Choosing moments to bound the energy of a triangular bipyramid in the attractive Hubbard model

The five sites have one orbital each, and the nine bonds are 1–2–3–4, 1–3, 1–4, 1–5, 2–4, 2–5 and 3–5. The Hamiltonian is H = −t Σ hᵢⱼ + U Σ nᵢ↑nᵢ↓, where hᵢⱼ = Σσ (c†ᵢσ cⱼσ + h.c.) hops along a bond. Here t = 1 and U = −6, so energies are in units of t.

E₀ is the lowest energy of this finite lattice model with four electrons. Which of 11 families of constraints raise a lower bound on it most?

Bounds are rounded outwards (lower ones down, upper ones up). Unless stated otherwise, gaps and percentages come from the printed numbers.

The one-electron levels are −3.646, 0, 1 (twice) and 1.646, so four free electrons close a shell below a gap of 1.000, at a total of −7.29. With the interaction, the best determinant found gives E₀ ≤ −14.55576, and a numerical eigenvector of spin 0 over 100 determinants gives E₀ ≤ −15.30628. Their difference, 0.75052, serves as the correlation energy.

A ground state makes the matrix ⟨A†B⟩ positive semidefinite for A, B in any list of operators, and has ⟨A†(Σnᵢ − 4)⟩ = 0, so the least ⟨H⟩ under these conditions is a lower bound. The first list has 1, cᵢσ, nᵢ, nᵢ↑nᵢ↓, cᵢ↑cᵢ↓, the spins Sᵢ and their adjoints. Averaging over spin rotations and the 12 permutations of the sites that preserve H leaves 23 unknown moments, and the bound is −19.29151, which up to rounding is the free value plus U for two pairs. No state has the optimal moments found. They make site 1 empty, single and double with probabilities p₀ = 0.770, p₁ = 0.000 and p₂ = 0.230, for which Cauchy–Schwarz limits √(⟨h₁₂⟩² + ⟨h₁₃⟩² + ⟨h₁₄⟩² + ⟨h₁₅⟩²) to √(8p₁)(√p₀ + √p₂) = 0.00, yet they have √(0.919² + 0.919² + 0.756² + 0.756²) = 1.68.

At site 4 the equations of motion are
  [c₄↑, H] = −c₁↑ − c₂↑ − c₃↑ − 6n₄↓c₄↑,
  [n₄↓c₄↑, H] = −6n₄↓c₄↑ − (n₄↓c₁↑ − S⁻₄c₁↓ + c†₁↓c₄↑c₄↓) − (n₄↓c₂↑ − S⁻₄c₂↓ + c†₂↓c₄↑c₄↓) − (n₄↓c₃↑ − S⁻₄c₃↓ + c†₃↓c₄↑c₄↓).
They suggest some of these 11 candidates, each taken together with adjoints, spin-rotated images and i ↔ j:
- Hubbard operators: nᵢ↓cᵢ↑ on the 5 sites
- bond hops: c†ᵢσ cⱼσ′ on the 9 bonds
- bond pairs: cᵢσ cⱼσ′ on the 9 bonds
- spin-dressed electrons: Sᶻᵢcⱼ↑ + S⁻ᵢcⱼ↓ on the 9 bonds
- charge-dressed electrons: nᵢcⱼ↑ on the 9 bonds
- pair-dressed holes: c†ⱼ↓cᵢ↑cᵢ↓ on the 9 bonds
- spin twists: Sᵢ×Sⱼ on the 9 bonds
- distant charge dressings: nᵢcₖ↑ on the one pair i, k two bonds apart
- distant pair dressings: c†ₖ↓cᵢ↑cᵢ↓ on the one pair i, k two bonds apart
- three-site density matrices: ρ ⪰ 0 on the 10 connected triples
- stationarity conditions: ⟨[H, A†B]⟩ = 0, true of any eigenstate, for A and B of the form cᵢ↑ or nᵢ↓cᵢ↑

Each round tries every candidate left. The table gives the share of the remaining gap that it closes, and the best is kept. A row ends when its family is kept. We stop after five rounds. Figures for sets whose bounds aren't printed use unrounded values.

candidate | round 1 | round 2 | round 3 | round 4 | round 5
Hubbard operators | 87% | 33% | 90%
bond hops | 92%
bond pairs | 23% | 34% | 36% | 0% | 0%
spin-dressed electrons | 68% | 43% | 60% | 7% | 80%
charge-dressed electrons | 56% | 59% | 74% | 65%
pair-dressed holes | 0% | 35% | 68% | 54% | 70%
spin twists | 0% | <0.1% | 39% | 24% | 20%
distant charge dressings | 0% | 0% | 0% | 22% | 85%
distant pair dressings | 0% | 0% | 0% | 8% | 3%
three-site density matrices | 76% | 74%
stationarity conditions | 0% | 1% | 67% | 20% | 9%

round | added | moments | largest block | seconds for the kept set | E₀ ≥ | gap/correlation energy
1 | bond hops | 48 | 13 | 0.06 | −15.63509 | 44%
2 | three-site density matrices | 138 | 13 | 0.1 | −15.39059 | 11%
3 | Hubbard operators | 138 | 13 | 0.1 | −15.31507 | 1.2%
4 | charge-dressed electrons | 143 | 13 | 0.2 | −15.30933 | 0.41%
5 | distant charge dressings | 143 | 13 | 0.2 | −15.30675 | 0.063%

The pair-dressed holes work together with the bond hops: they raise the bound by under 0.001 in round 1, but by 0.114 in round 2. Once the bond hops are in, the gain from Hubbard operators falls from 3.481 to 0.108.

Here are some uncertified moments of the optima found, beside the symmetry-averaged trial state's. Some spin correlations are left out.

moment | round 1 | round 2 | round 5 | trial state
⟨n₁⟩ | 0.509 | 0.516 | 0.454 | 0.453
⟨n₄⟩ | 1.237 | 1.227 | 1.319 | 1.320
⟨n₁↑n₁↓⟩ | 0.187 | 0.182 | 0.144 | 0.144
⟨n₄↑n₄↓⟩ | 0.541 | 0.538 | 0.588 | 0.589
⟨h₁₂⟩ | 0.591 | 0.593 | 0.621 | 0.621
⟨h₁₄⟩ | 0.669 | 0.646 | 0.632 | 0.632
⟨S₁·S₂⟩ | – | −0.026 | −0.030 | −0.031
⟨S₁·S₄⟩ | – | −0.031 | −0.032 | −0.032

With the multipliers checked in interval arithmetic, the families kept give −15.30675 ≤ E₀ ≤ −15.30628. For other values of U, here is the bracket with the first list and Hubbard operators, and the share of it that one more family closes.

U | −8 | −2 | 1 | 2 | 4 | 8 | 16
E₀ ≤ | −18.650 | −9.562 | −6.343 | −5.549 | −4.694 | −3.937 | −3.271
E₀ ≥ | −19.214 | −9.700 | −6.418 | −5.988 | −5.525 | −4.953 | −4.249
bond hops | 56% | 63% | 77% | 37% | 38% | 48% | 46%
bond pairs | 0% | 0% | 72% | 27% | 25% | 28% | 23%
spin-dressed electrons | 20% | 68% | 93% | 66% | 63% | 70% | 68%
charge-dressed electrons | 80% | 85% | 86% | 30% | 23% | 24% | 22%
pair-dressed holes | 13% | 40% | 12% | 2% | 3% | 5% | 6%
spin twists | 0% | 0% | 0% | 0% | 0% | 0% | 0%
distant charge dressings | 5% | 54% | 44% | 13% | 14% | 18% | 22%
distant pair dressings | 8% | 27% | 20% | 13% | 8% | 12% | 14%
three-site density matrices | 94% | 98% | 99% | 82% | 66% | 73% | 79%
stationarity conditions | 0.4% | 0% | 2% | 0.1% | 1% | 1% | 1%